Do the charges −1, −1 and 1 bind at masses 1, 0.8 and 1/2?

In the 3D continuum (ħ = 1), three particles with masses 1, 0.8 and 1/2 and charges −1, −1 and 1 have
H = p₁²/2 + 5p₂²/8 + p₃² + 1/r₁₂ − 1/r₁₃ − 1/r₂₃.
E is the bottom of the spectrum at zero total momentum.

Final and intermediate bounds are rounded outwards (lower ones down, upper ones up), with their coefficients rounded in the safe direction. Percentages come from the printed numbers.

1. The threshold. The atom 13 has reduced mass 1/3 and energy −1/6 and the atom 23 has reduced mass 4/13 and energy −2/13, so binding means E < −1/6 ≈ −0.16667.

2. One exponential. Any state's mean energy bounds E from above. Put r₁₂ = x + y, r₁₃ = x + z, r₂₃ = y + z, with volume r₁₂r₁₃r₂₃ dx dy dz. For the weight exp(−αx − βy − γz), let Π = αβγ. In units of 1/Π³, the overlap (the integral of 1) is 2(α + β + γ)(αβ + αγ + βγ) − 4Π, and the integral of 1/r₁₂ is 2α²β² + (α + β + γ)Π. By parts, ψ = e^(−F) has ⟨p²⟩ = ⟨∇²F⟩/2. Between two exponentials with exponents a, b and a′, b′ at a particle, its p² gives (a + b)(a′ + b′) − (ab′ + a′b)(1 − cos θ), with θ the angle there, and the integral of 1 − cos θ₁ is 4α²(β + γ). Take ψ = exp(−13r₁₃/2 − r₂₃/2).
ψ² has (α, β, γ) = (13, 1, 14), Π = 182 and overlap 2·28·209 − 4·182 = 10976. 1/r₁₂ gives 2·13² + 5096 = 5434, 1/r₁₃ gives 2·182² + 5096 = 71344 and 1/r₂₃ gives 2·14² + 5096 = 5488.
Then p₁² gives (13/2)·71344 = 463736, p₂² gives (1/2)·5488 = 2744 and p₃² gives (13/2)·71344 + (1/2)·5488 = 466480. The kinetic energy is (1/2)·463736 + (5/8)·2744 + 466480 = 700063 and the net attraction is −5434 + 71344 + 5488 = 71398.
Multiplying the exponents by λ gives ⟨H⟩ ≤ 63.7813λ² − 6.50491λ. At λ ≈ 0.05099, E ≤ −6.50491²/(4·63.7813) ≤ −0.16585. That is 0.49% above −1/6.

3. Two exponentials. Take ψ = φ + 2χ/3, with φ = exp(r₁₂ − 6r₁₃ − 12r₂₃) and χ = exp(−r₁₂ − 12r₁₃ − r₂₃).
φ² has (α, β, γ) = (10, 22, 36), Π = 7920 and overlap 2·68·1372 − 4·7920 = 154912. 1/r₁₂ gives 2·220² + 538560 = 635360, 1/r₁₃ gives 2·360² + 538560 = 797760 and 1/r₂₃ gives 2·792² + 538560 = 1793088.
Then p₁² gives −635360 + 6·797760 = 4151200, p₂² gives −635360 + 12·1793088 = 20881696 and p₃² gives 6·797760 + 12·1793088 = 26303616. The kinetic energy is (1/2)·4151200 + (5/8)·20881696 + 26303616 = 41430276 and the net attraction is −635360 + 797760 + 1793088 = 1955488.
φχ has (α, β, γ) = (18, 13, 31), Π = 7254 and overlap 2·62·1195 − 4·7254 = 119164. 1/r₁₂ gives 2·234² + 449748 = 559260, 1/r₁₃ gives 2·558² + 449748 = 1072476 and 1/r₂₃ gives 2·403² + 449748 = 774566. The three 1 − cos θ give 57024, 33124 and 119164.
Then p₁² gives 65·119164 + 6·57024 = 8087804, p₂² gives 22·119164 − 11·33124 = 2257244 and p₃² gives 234·119164 − 150·119164 = 10009776. The kinetic energy is (1/2)·8087804 + (5/8)·2257244 + 10009776 = 30928911/2 and the net attraction is −559260 + 1072476 + 774566 = 1287782.
χ² has (α, β, γ) = (26, 4, 26), Π = 2704 and overlap 2·56·884 − 4·2704 = 88192. 1/r₁₂ gives 2·104² + 151424 = 173056, 1/r₁₃ gives 2·676² + 151424 = 1065376 and 1/r₂₃ gives 2·104² + 151424 = 173056.
Then p₁² gives 173056 + 12·1065376 = 12957568, p₂² gives 173056 + 173056 = 346112 and p₃² gives 12·1065376 + 173056 = 12957568. The kinetic energy is (1/2)·12957568 + (5/8)·346112 + 12957568 = 19652672 and the net attraction is −173056 + 1065376 + 173056 = 1065376.
Relative to φ², the other two have the weights (4/3)·(440/403)³ ≈ 1.7353282 and (4/9)·(495/169)³ ≈ 11.167937. The sums are about 1346623 for the norm, 287746000 for the kinetic energy and 16088260 for the attraction.
Multiplying the exponents by λ gives ⟨H⟩ ≤ 213.680λ² − 11.9471λ. At λ ≈ 0.02796, E ≤ −11.9471²/(4·213.680) ≤ −0.16699.

Result: E ≤ −0.16699. The system is bound by at least 0.16699 − 1/6 ≥ 0.00032, or about 0.19% of the atom's binding energy, which step 2's state missed. A large basis gives −0.17041 (uncertified), so the proof finds about 8.5% of the binding.
Step 3's state has ⟨1/r₁₂⟩ ≤ 0.0735, ⟨1/r₁₃⟩ ≈ 0.302 and ⟨1/r₂₃⟩ ≈ 0.105. So it stays below −1/6 while the coefficient of 1/r₁₂ is under 1 + 0.00032/0.0735 ≥ 1.0043.